Eleven strictly correlated dipoles in a dome-shaped dot

In the continuous plane, eleven dipoles have a density ρ ∝ (1 − r²/4)³ for r < 2. Pairs at distance d repel with w = 1/d³. V is the least mean repulsion of any plan, a joint distribution of the 11 positions with density ρ.

Bounds on V are rounded outwards (lower ones down, upper ones up), and percentages come from the printed numbers unless stated otherwise.

A first bound uses only ∫r²ρ = 11·0.8 = 8.8. As Σ_{i<j} d² = 11Σ|r_i|² − |Σr_i|², the mean d² of the 55 pairs is at most (1/5)·8.8 = 1.76, and since w is falling and convex in d², V is at least 55 times w at that d²: V ≥ 23.5.

Upper bounds. The mean number N(r) within r is 1, 2, … at r = 0.307, 0.442, 0.553, 0.654, 0.750, 0.846, 0.945, 1.05, 1.18, 1.34. Cut ρ into 2200 thin annuli of equal weight, deal them into 200 equally likely configurations, optimize each one's angles and rotate it at random. Placing dipoles at N(r) = t, 1 + t, 2 + t, … for 0 < t < 1 gives V ≤ 79.20, the zigzag t, 2 − t, 2 + t, 4 − t, 4 + t, … gives 77.44, and annealing the deal gives 76.71 (9 s).

Lower bounds. Suppose w ≥ g = u(r) + u(r′) + Σ_{l≤L} K_l(r, r′) cos lθ at all radii and mutual angles θ, where each kernel K_l is positive semidefinite. Summed over all pairs and self-pairs, its term is a sum of squared multipole moments, which average at least those of ρ (zero for l > 0). So V ≥ 10∫ρu + ½∬ρρK₀ − ½Σ∫ρK_l(r, r). A semidefinite program finds g in 20 radial splines, and interval arithmetic checks it everywhere, lowering it slightly where needed. Gaps to the best plan are relative to its repulsion:
L | unknowns | V ≥ | gap | time | g at r = r′ = 0.8
0 | 210 | 27.40 | 64% | 6 s | 0.244
1 | 420 | 51.24 | 33% | 10 s | 0.669 + 0.720 cos θ
2 | 630 | 65.22 | 15% | 7 s | 1.265 + 1.775 cos θ + 0.754 cos 2θ
3 | 840 | 72.60 | 5.4% | 9 s | 1.902 + 2.861 cos θ + 1.541 cos 2θ + 0.609 cos 3θ
4 | 1050 | 75.34 | 1.8% | 12 s | 2.431 + 3.702 cos θ + 2.239 cos 2θ + 1.076 cos 3θ + 0.352 cos 4θ
6 | 1470 | 76.03 | 0.89% | 21 s | 2.729 + 4.178 cos θ + 2.630 cos 2θ + 1.375 cos 3θ + 0.566 cos 4θ + 0.143 cos 5θ + 0.003 cos 6θ
8 | 1890 | 76.05 | 0.86% | 29 s | 2.729 + 4.173 cos θ + 2.631 cos 2θ + 1.379 cos 3θ + 0.561 cos 4θ + 0.142 cos 5θ + 0.003 cos 6θ + 0.001 cos 7θ + 0.006 cos 8θ
12 | 2730 | 76.08 | 0.82% | 59 s | 2.712 + 4.134 cos θ + 2.586 cos 2θ + 1.348 cos 3θ + 0.553 cos 4θ + 0.140 cos 5θ + 0.007 cos 6θ + 0.005 cos 7θ + 0.013 cos 8θ + 0.017 cos 9θ + 0.007 cos 10θ + 0.001 cos 11θ + 0.001 cos 12θ

So 76.08 ≤ V ≤ 76.71. What follows is uncertified. In the best plan, multipole fluctuations account for 4% of the unrounded gap (l = 0), 15% (l = 1), 5% (l = 2), 7% (l = 3) and 5% (l = 4). The rest is any other l, w − g on the plan's pairs, and discretization.

The bound's derivative approximates the Kantorovich potential v = δV/δρ; a trap −v would balance the repulsion. The last three columns are averages over the best plan, for a dipole at r and for the count within r:
r | N(r) | ρ | v − v(1.6) | outward force | distance to nearest neighbour | count's variance
0.14 | 0.21 | 3.5 | 37.1 | 15 | 0.57 | 0.17
0.24 | 0.62 | 3.4 | 35.2 | 24 | 0.57 | 0.24
0.4 | 1.66 | 3.1 | 30.7 | 36 | 0.58 | 0.25
0.53 | 2.78 | 2.8 | 25.9 | 40 | 0.58 | 0.24
0.64 | 3.86 | 2.5 | 21.5 | 40 | 0.59 | 0.48
0.75 | 5.00 | 2.2 | 17.2 | 39 | 0.61 | 0.50
0.85 | 6.04 | 1.9 | 13.6 | 35 | 0.65 | 0.38
0.96 | 7.14 | 1.6 | 10.1 | 29 | 0.67 | 0.72
1.1 | 8.40 | 1.2 | 6.54 | 21 | 0.74 | 0.52
1.2 | 9.15 | 0.92 | 4.57 | 17 | 0.77 | 0.36
1.4 | 10.26 | 0.46 | 1.75 | 11 | 0.86 | 0.19
1.6 | 10.82 | 0.16 | 0 | 7.0 | 1.0 | 0.15

How closely the rounded series for g follow w at r = r′ = 0.8:
θ | w | L = 1 | L = 2 | L = 4 | L = 12
15° | 109.786 | 1.364 | 3.633 | 8.883 | 10.183
30° | 14.082 | 1.293 | 3.179 | 6.581 | 7.175
45° | 4.356 | 1.178 | 2.520 | 3.936 | 4.057
60° | 1.953 | 1.029 | 1.776 | 1.911 | 1.916
75° | 1.082 | 0.855 | 1.071 | 0.865 | 1.006
90° | 0.691 | 0.669 | 0.511 | 0.544 | 0.679
105° | 0.489 | 0.483 | 0.153 | 0.471 | 0.489
120° | 0.376 | 0.309 | 0.001 | 0.361 | 0.366
150° | 0.271 | 0.045 | 0.105 | 0.168 | 0.264
180° | 0.244 | −0.051 | 0.244 | 0.244 | 0.234

Each program's dual is a relaxed pair distribution. In any plan 11 + 2⟨Σ_{i<j} cos lθ⟩ is a mean square, but these distributions need to keep it nonnegative only for l ≤ L:
l | L = 1 | L = 2 | L = 4 | L = 12 | plan
1 | 0.7 | 0.04 | 0.2 | 0.2 | 0.4
2 | −93 | 1.8 | 0.2 | 0.3 | 0.3
3 | 37 | −80 | 4 | 2.3 | 1.5
4 | 105 | 46 | 5 | 6 | 7
5 | −32 | 16 | −37 | 1.8 | 2.7
6 | −65 | 79 | 64 | 8 | 4

Some of the plan's configurations, as radii and angles from the outermost, with their repulsion before rounding:
1.3 at 0°, 1.3 at 76°, 1.3 at 285°, 1.1 at 146°, 1.0 at 214°, 0.67 at 34°, 0.67 at 326°, 0.56 at 102°, 0.56 at 258°, 0.47 at 180°, 0.097 at 1°: repulsion 74.4
1.6 at 0°, 1.2 at 173°, 1.1 at 296°, 1.0 at 237°, 0.98 at 86°, 0.77 at 39°, 0.63 at 131°, 0.63 at 342°, 0.49 at 197°, 0.44 at 275°, 0.17 at 63°: repulsion 76.5
1.4 at 0°, 1.3 at 179°, 1.1 at 70°, 0.95 at 277°, 0.89 at 125°, 0.79 at 228°, 0.72 at 326°, 0.65 at 22°, 0.48 at 174°, 0.37 at 86°, 0.22 at 279°: repulsion 77.3
1.7 at 0°, 1.2 at 172°, 1.1 at 66°, 0.93 at 272°, 0.83 at 119°, 0.81 at 323°, 0.78 at 223°, 0.71 at 15°, 0.41 at 170°, 0.35 at 71°, 0.26 at 287°: repulsion 76.8
1.5 at 0°, 1.2 at 164°, 1.0 at 261°, 0.98 at 53°, 0.87 at 309°, 0.87 at 109°, 0.74 at 215°, 0.61 at 359°, 0.44 at 160°, 0.33 at 68°, 0.29 at 275°: repulsion 78.3